Casimir inequalities for a spin-½ Heisenberg strip with four sites, one square and two pentagons per cell

Each cell n ∈ ℤ has spins aₙ, bₙ, cₙ and dₙ of length ½ (ħ = 1), and

H = Σₙ [3 (aₙ·bₙ + aₙ·aₙ₊₁ + dₙ·cₙ₊₁) + 2 (aₙ·dₙ + bₙ·cₙ + cₙ·aₙ₊₁)].

Bound the ground-state energy per cell, e, in exact rationals by adding angular momenta.

Bounds and percentage ranges are rounded outwards (lower ends down, upper ends up). The gap and percentages come from the printed bounds.

Averaged over n, let x = ⟨aₙ·bₙ⟩, y = ⟨aₙ·dₙ⟩, z = ⟨aₙ·aₙ₊₁⟩, u = ⟨bₙ·cₙ⟩, v = ⟨cₙ·aₙ₊₁⟩ and w = ⟨dₙ·cₙ₊₁⟩, so that e = 3x + 2y + 3z + 2u + 2v + 3w. A block here is two groups of spins, with one coupling inside each and one between them. The pairs in a group of total length A add up to [A(A + 1) − Σs(s + 1)]/2, and groups of lengths A ≥ B have a scalar product in [−B(A + 1), AB]. A block's lowest level is a linear inequality on the means, and a linear program combines these.

Single bonds give x ≥ −3/4, y ≥ −3/4, z ≥ −3/4, u ≥ −3/4, v ≥ −3/4 and w ≥ −3/4, so e ≥ −9/4 − 3/2 − 9/4 − 3/2 − 3/2 − 9/4 = −45/4 = −11.25.

Blocks of three spins:
- a₁·(b₁ + a₂) ≥ −½×(1 + 1), so x + z ≥ −1 (the last optimum had −3/2).
- a₂·(c₁ + b₂) ≥ −½×(1 + 1), so x + v ≥ −1 (was −3/2).
- a₁·(d₁ + a₂) ≥ −½×(1 + 1), so y + z ≥ −1 (was −3/2).
- d₁·(a₁ + c₂) ≥ −½×(1 + 1), so y + w ≥ −1 (was −3/2).
- a₂·(a₁ + c₁) ≥ −½×(1 + 1), so z + v ≥ −1 (was −3/2).
- c₂·(d₁ + b₂) ≥ −½×(1 + 1), so u + w ≥ −1 (was −3/2).
Then e = (3/2)(x + z) + (3/2)(x + v) + (y + z) + (y + w) + (1/2)(z + v) + 2(u + w) ≥ −3/2 − 3/2 − 1 − 1 − 1/2 − 2 = −15/2 = −7.5. An optimal point is x = −1/2, y = −1/2, z = −1/2, u = −1/2, v = −1/2, w = −1/2.

Blocks of four spins:
- a₂·(c₁ + b₂ + d₂) ≥ −½×(3/2 + 1), so x + y + v ≥ −5/4 (was −3/2).
- a₂·(a₁ + b₂ + a₃) ≥ −½×(3/2 + 1), so x + 2z ≥ −5/4 (was −3/2).
- a₂·(a₁ + c₁ + b₂) ≥ −½×(3/2 + 1), so x + z + v ≥ −5/4 (was −3/2).
Then e = (x + y + v) + (x + 2z) + (x + z + v) + (y + w) + 2(u + w) ≥ −5/4 − 5/4 − 5/4 − 1 − 2 = −27/4 = −6.75. An optimal point is x = −3/4, y = −1/4, z = −1/4, u = −1/4, v = −1/4, w = −3/4. Such blocks of five or six gain nothing in x, y, z, u, v and w alone.

Bring in the uncoupled p = ⟨aₙ·cₙ⟩ and q = ⟨aₙ·cₙ₊₁⟩, which must cancel in the end:
- a₂·(a₁ + c₁ + b₂ + a₃) ≥ −½×(2 + 1), so x + 2z + v ≥ −3/2.
- (a₁ + b₁ + c₁)² ≥ 3/4 (spin ½ or more) puts its three pairs' sum at or above (3/4 − 3×3/4)/2, so x + u + p ≥ −3/4.
- (a₁ + d₁ + c₂)² ≥ 3/4 (spin ½ or more) puts its three pairs' sum at or above (3/4 − 3×3/4)/2, so y + w + q ≥ −3/4.
- With a₁ + a₂ of length 0 or 1, −2 c₂·(a₁ + a₂) + a₁·a₂ is at least 0 − 3/4 = −3/4 or −1 + 1/4 = −3/4, so z − 2p − 2q ≥ −3/4.
- c₂·(d₁ + a₃) ≥ −½×(1 + 1), so v + w ≥ −1.
Then e = (x + 2z + v) + 2(x + u + p) + 2(y + w + q) + (z − 2p − 2q) + (v + w) ≥ −3/2 − 3/2 − 3/2 − 3/4 − 1 = −25/4 = −6.25. An optimal point is x = −3/4, y = 0, z = −1/4, u = −1/4, v = −1/4, w = −3/4, p = 1/4, q = 0.

All two-group blocks of up to six among nine consecutive spins (ordered a₁, b₁, c₁, d₁, a₂, …), with 32 unknowns, give e ≥ −121/20 = −6.05 from 25 inequalities, a separate certificate that is not printed. The uncoupled p and q were picked with hindsight, by trying subsets of the means in this program's certificate.

From above, take products of blocks in which two groups at full length are coupled to their least total spin. The projection theorem gives the moments, and a bond between blocks has their product. Periods of 1 and 2 cells were searched.
- Single spins, repeated every two cells: point a₁, c₁, d₁, b₂ up and b₁, a₂, c₂, d₂ down. Then x = −1/4, y = 1/4, z = −1/4, u = −1/4, v = −1/4 and w = −1/4, so e ≤ −11/4 = −2.75.
- Pairs, repeated every cell: couple a₁ with b₁ to a singlet, so that ⟨a₁·b₁⟩ = −3/4; likewise d₁ with c₂. Then x = −3/4, y = 0, z = 0, u = 0, v = 0 and w = −3/4, so e ≤ −9/2 = −4.5.
- Up to five spins: nothing lower was found.

Numerically, locally translation-invariant density matrices on 11 spins certify e ≥ −5.248 (1 s for the best cluster tried), and a matrix-product state of bond dimension 32 certifies e ≤ −5.204 (0.9 s). The gap between the rational bounds −121/20 (from all two-group blocks) and −9/2 is 1.55, about 30% of |e| ≈ 5.204. By the numerical bounds, the rational lower bound's own error is 51 to 55% of that gap.

The matrix-product state has x = −0.593, y = −0.069, z = −0.198, u = −0.158, v = −0.175, w = −0.676, p = 0.100 and q = 0.054 (uncertified). Its excess over −25/4 is the sum of each inequality's slack times its multiplier:

inequality | slack | multiplier | product
x + 2z + v ≥ −3/2 | 0.336 | 1 | 0.336
x + u + p ≥ −3/4 | 0.099 | 2 | 0.198
y + w + q ≥ −3/4 | 0.059 | 2 | 0.118
z − 2p − 2q ≥ −3/4 | 0.244 | 1 | 0.244
v + w ≥ −1 | 0.149 | 1 | 0.149

These products, from the rounded means, add up to 1.045.

With coupling J on the x, z and w bonds, e = Jx + 2y + Jz + 2u + 2v + Jw. Keep to coupled pairs. Other blocks then matter too:
- c₁·(b₁ + a₂) ≥ −½×(1 + 1), so u + v ≥ −1.
- b₁·(a₁ + c₁) ≥ −½×(1 + 1), so x + u ≥ −1.
- c₂·(d₁ + b₂ + a₃) ≥ −½×(3/2 + 1), so u + v + w ≥ −5/4.
- a₂·(a₁ + d₂ + a₃) ≥ −½×(3/2 + 1), so y + 2z ≥ −5/4.
- a₂·(a₁ + b₂ + d₂ + a₃) ≥ −½×(2 + 1), so x + y + 2z ≥ −3/2.

J | optimal x, y, z, u, v, w | e ≥
0 to 2 | −1/4, −3/4, −1/4, −3/4, −1/4, −1/4 | −7/2 − (3/4)J
2 to 8 | −3/4, −1/4, −1/4, −1/4, −1/4, −3/4 | −3/2 − (7/4)J